The spin of four strongly repelling electrons on a triangular bipyramid

The five sites have one orbital each, and the nine bonds are 1–2–3–4, 1–3, 1–4, 1–5, 2–4, 2–5 and 3–5. The Hamiltonian is H = −t Σ hᵢⱼ + U Σ nᵢ↑nᵢ↓, where hᵢⱼ = Σσ (c†ᵢσ cⱼσ + h.c.) hops along a bond. Here t = −1, so energies are in units of |t|.

This finite Hubbard model holds four electrons, and E(S) is its lowest energy with total spin S. Which spin does the ground state have at large U, and from which U on can that be proved?

Each U that suffices for the proof is rounded up, as are bounds marked ≤, and any U up to which a trial state wins is rounded down. Ratios and percentages come from the printed numbers.

The one-electron levels are −1.64575, −1 (twice), 0 and 3.64575. The fully polarized state fills the lowest four, for an energy of −3.6458 at any U. There is one hole, and the product of the matrix elements −t is positive around every loop, so Nagaoka's theorem puts that state among the lowest at U = ∞. Let T be the hopping, P project on states with no doubly occupied site, and Q = 1 − P. At U = ∞ only PTP is left.

S | multiplets in P | in Q | lowest of T | lowest of PTP
0 | 10 | 40 | −5.2915 | −2.3028
1 | 15 | 30 | −5.2915 | −3.2361
2 | 5 | 0 | −3.6458 | −3.6458

The quintet wins at U = ∞, and since that state feels no repulsion, its energy E* ≈ −3.6458 is an upper bound at every U. For another spin, let γ be the height of PTP above E*, and κ the depth of T below E*, so that Q(H − E*)Q ≥ U − κ. With B = QTP, the Schur complement shows that this spin lies above E* once U > κ + ‖B(PTP − E*)⁻¹B†‖, and more crudely once U > κ + ‖B‖²/γ. For S = 1 the crude value is about 1.6457 + 14.00/0.4097. Keeping all of QHQ gives the exact U at which the spin passes E*. Each value is rounded up and verified (0.03 s in all), and covers every larger U.

S | κ | γ | ‖B‖² | U that suffices: crude | with the resolvent | with all of QHQ
0 | 1.6457 | 1.3430 | 18.00 | 15.1 | 7.66 | 3.84
1 | 1.6457 | 0.4097 | 14.00 | 35.9 | 14.3 | 10.9

So the ground state is a quintet for every U ≥ 10.9. The crude test asks for 3.3 times that, and the resolvent for 1.31 times. Trial states show where full polarization fails. Moving the top electron to the lowest orbital with its spin reversed gains 1.6458, and costs U times the double occupancy Σ⟨nᵢ↑⟩⟨nᵢ↓⟩ = 3×0.770×0.104 + 2×0.344×0.344 ≈ 0.477. A Gutzwiller factor g on the doubly occupied amplitudes trades one for the other.

g | ⟨T⟩ − E* ≤ | double occupancy ≤ | beats E* for U <
1 | −1.6457 | 0.47694 | 3.45
0.7 | −1.4969 | 0.30882 | 4.84
0.5 | −1.1586 | 0.18564 | 6.24
0.3 | −0.5623 | 0.07584 | 7.41
0.2 | −0.1684 | 0.03519 | 4.78
0.1 | 0.2747 | 0.00904 | never

The best state with one reversed spin beats E* up to U = 10.8. The threshold for full polarization therefore lies between 10.8 and 10.9. The table's best Gutzwiller state gets to 68% of the latter. Uncertified values of E(S) − E*, for the spins that depend on U, are:

U | S = 0 | S = 1
0.5 | −1.282 | −1.422
1 | −0.987 | −1.225
2 | −0.535 | −0.908
5 | 0.221 | −0.368
10 | 0.705 | −0.030
20 | 1.008 | 0.179
50 | 1.206 | 0.315

Other electron numbers N < 5 go the same way.

N | E* | other S | κ | γ | ‖B‖² | U with the resolvent | with all of QHQ
2 | −2.6458 (S = 1) | 0 | 0.6457 | 0.2315 | 14.74 | 9.94 | 6.65
3 | −3.6458 (S = 3/2) | 1/2 | 0.6457 | 0.2270 | 16.00 | 9.29 | 5.85